Casimir bounds for spins 1 on a square pyramid

All 5 sites have spin s = 1. H = Σ J Sᵢ·Sⱼ over 8 bonds:
J = 3 on 1–2, 1–4, 2–3, 3–4
J = 2 on 1–5, 2–5, 3–5, 4–5
Bound E₀, the lowest of its 243 energies, by splitting H into solvable pieces.

Bounds are rounded outwards (lower ones down, upper ones up). Gaps come from the printed bounds.

If H is a sum of pieces, E₀ is at least the sum of their lowest eigenvalues. S(A) sums the spins on the sites A, so S(A)² = Σ s(s+1) + 2Σ Sᵢ·Sⱼ. Two such spins of sizes a and b, coupled to c (written a ⊗ b → c), have S(A)·S(B) = [c(c+1) − a(a+1) − b(b+1)]/2. Images are under the 8 symmetries generated by (2 4) and (1 2)(3 4).

Minimizing each bond, E₀ ≥ −4×3×1×(1 + 1) − 4×2×1×(1 + 1) = −40. That would need S₅·S(1,2,3,4) = −4×2 = −8, below its minimum −5.

A star is a site with some of its neighbours. A linear program shares the couplings among stars:
  0.5 S₅·S(1,2,3,4) ≥ −0.5×1×(4 + 1) = −2.5
  1.5 S₁·S(2,4,5) ≥ −1.5×1×(3 + 1) = −6; likewise S₂·S(1,3,5), S₃·S(2,4,5) and S₄·S(1,3,5)
Pairs in several pieces get their full J: 2×1.5 = 3 on 1–2; 1.5 + 0.5 = 2 on 1–5 (and pairs equivalent by symmetry). So E₀ ≥ −2.5 − 4×6 = −26.5. No weights do better: ⟨Sᵢ·Sⱼ⟩ = −1.375 on 1–2, 1–4, 2–3, 3–4; −1.25 on 1–5, 2–5, 3–5, 4–5 obeys all such inequalities at this energy. But it makes S(1,2,5)² = 6 + 2×(−1.375 − 2×1.25) = −1.75, below its minimum 0.

Adding triangles:
  S₁·S(2,4) ≥ −1×(2 + 1) = −3; likewise S₂·S(1,3), S₃·S(2,4) and S₄·S(1,3)
  0.5 S(1,2,5)² ≥ 0; likewise S(1,4,5)², S(2,3,5)² and S(3,4,5)²
Pairs in several pieces get their full J: 3×1 = 3 on 1–2; 2×1 = 2 on 1–5 (and pairs equivalent by symmetry). Subtract the squares' s(s+1) terms, 6×2 = 12. So E₀ ≥ −4×3 − 12 = −24. Bicliques such as S(1,3)·S(2,4,5) gain nothing.

S(A)², S(B)² and S(A)·S(B) commute, so mixed pieces are solvable too, bonded or not:
  2 S₅·S(1,2,3,4) + 1.5 S(1,2,3,4)² is least at 1 ⊗ 1 → 0: 2×(−2) + 1.5×2 = −1
  −3 S₁·S₃ ≥ −3×1×1 = −3; likewise S₂·S₄
Pairs in several pieces get their full J: 3 − 3 = 0 on 1–3 (and pairs equivalent by symmetry). Subtract the squares' s(s+1) terms, 6×2 = 12. So E₀ ≥ −1 − 2×3 − 12 = −19.

Any state's mean energy bounds E₀ from above. A collinear state with 2, 4 down frustrates 1–5, 3–5 and gives −4×3 − 2×2 + 2×2 = −12. In a coupled state Sᵢ acts as gᵢS(A) (projection theorem), with g = 1 at first. Joining A to B adds the energy K times the product S(A)·S(B), where K = Σ J gᵢgⱼ over the bonds between them:
  Align S(1,3) to 2: g = 1/2.
  Align S(2,4) to 2: g = 1/2.
  S(2,4) with S₅, 2 ⊗ 1 → 2: product (6 − 6 − 2)/2 = −1, K = 2×2×(1/2) = 2, energy −2; g scales by (6 − 1)/6 = 5/6 and 1/6.
  S(1,3) with S(2,4,5), 2 ⊗ 2 → 0: product (0 − 6 − 6)/2 = −6, K = 4×3×(5/12)×(1/2) + 2×2×(1/6)×(1/2) = 17/6, energy −17.
So E₀ ≤ −2 − 17 = −19, with S = 0.

method | certified E₀ | relative gap to −19.000
8 bonds | ≥ −40.000 | 111%
+ 27 stars | ≥ −26.500 | 39%
+ 4 triangles | ≥ −24.000 | 26%
+ 7 bicliques | ≥ −24.000 | 26%
3 pieces as above | ≥ −19.000 | 0
SDP, ⟨O†O⟩ ≥ 0 for O linear in the spins (3 moments, <0.1 s) | ≥ −25.334 | 33%
SDP, O quadratic (16 moments, <0.1 s) | ≥ −19.042 | 0.22%
collinear | ≤ −12.000 | 37%
coupled | ≤ −19.000 | 0

The bounds meet: E₀ = −19 exactly, and the coupled state minimizes every piece of the last split at once.